Diffusion coefficient of a generalized exclusion process with up to 3 particles a site

Each site of an infinite chain holds 0 to 3 particles. Strings of adjacent sites change at these rates:
10 ⇌ 01: 3 both ways
11 ⇌ 02: 1 both ways
12 ⇌ 03: 1/2 forward, 1 back
20 ⇌ 11: 1 both ways
21 ⇌ 12: 1 both ways
22 ⇌ 13: 2 forward, 4 back
30 ⇌ 21: 1 forward, 1/2 back
31 ⇌ 22: 4 forward, 2 back
32 ⇌ 23: 1 both ways
In equilibrium the sites are independent, and 0, 1, 2, 3 have probabilities 16/29, 8/29, 4/29, 1/29. Particles are conserved, so there is no gap: if nothing else is conserved, hydrodynamics predicts that a wave of small wave number k relaxes at the rate Dk². Bound the Green–Kubo coefficient D.

Bounds are rounded outwards (lower ones down, upper ones up). Percentages come from the printed bounds, and the one after “at least” is rounded down.

The density is 19/29, and the particle number's variance per site is χ = 596/841. By the Varadhan–Spohn formula, Dχ is the infimum of ΣPc(d + δG)². The sum is over the forward moves, of probability P, rate c and particle displacement d, and δG is the change in any weighted count G of local patterns. G = 0 gives Dχ ≤ (128/841)(3) + (64/841) + (32/841)(1/2) + (64/841) + (32/841) + (16/841)(2) + (16/841) + (8/841)(4) + (4/841) = 644/841, so D ≤ 161/149.

Upper bounds. Let N count a pattern, with * for any site. Scaling one count optimally removes b²/A, where b = ΣPc·d·δG and A = ΣPc·δG². For G = N(13) − N(31), the flux Pc, in units of 1/707281, splits by (d, δG) as (1, −2): 288, (1, −1): 14400, (1, 0): 463140, (1, 1): 63392, (1, 2): 384. The distinct gains from a pattern of up to 2 sites that contains no 0, alone or less its mirror image:
G | b | A | D ≤
N(12) | 0.04920 | 0.1774 | 1.062
N(13) | 848/24389 | 0.07974 | 1.060
N(23) | −16/24389 | 0.01871 | 1.081
N(12) − N(21) | 0.09841 | 0.3443 | 1.041
N(13) − N(31) | 0.06954 | 0.1138 | 1.021
N(23) − N(32) | −32/24389 | 0.04375 | 1.081
Together, N(13) − N(31), N(12) − N(21) and N(23) − N(32) have A = [[0.1138,−0.03199,−0.02620], [−0.03199,0.3443,0.02149], [−0.02620,0.02149,0.04375]] and b = (0.06954, 0.09841, −32/24389). The weights −A⁻¹b = (−0.767, −0.341, −0.262) remove b·A⁻¹b, and give D ≤ 0.9585.

Lower bounds. Take other reversible rates a, of either sign, on the same moves, such that forward minus backward rates in a window equal h(window less its last site) − h(window less its first). Then ΣPa·δG = 0 for every G, and Cauchy–Schwarz gives Dχ ≥ (ΣPad)²/Σ(Pa²/c).
With each rule padded to 2 sites, take a = 10 for 10→01, 6 for 11→02, 5 for 12→03, 6 for 20→11, 1 for 21→12, 10 for 30→21, 4 for 32→23, and otherwise 0. Then h = 10[1] + 6[2] + 10[3], where brackets test a pattern. So Dχ ≥ (2416/841)²/(14.472), and D ≥ 0.8046.

Optimizing over all patterns, or all such rates, within a window:
sites | independent choices of a | D ≥ | D ≤ | seconds
2 | 3 | 0.8048 | 0.9585 | 0.01
3 | 3 | 0.8048 | 0.9421 | 0.07
4 | 24 | 0.9172 | 0.9392 | 1
5 | 78 | 0.9213 | – | 1

So 0.9213 ≤ D ≤ 0.9392, a width of 1.9% of the upper bound. The uncorrelated estimate G = 0 is too high by at least 15%. With the same rates at other densities (a on 4 sites, G on 3):
density | bound from G = 0 | D ≥ | D ≤
723/12349 | 2.516 | 2.507 | 2.510
9/47 | 1.864 | 1.814 | 1.824
177/103 | 0.9259 | 0.7656 | 0.7829
2907/1141 | 1.202 | 1.144 | 1.149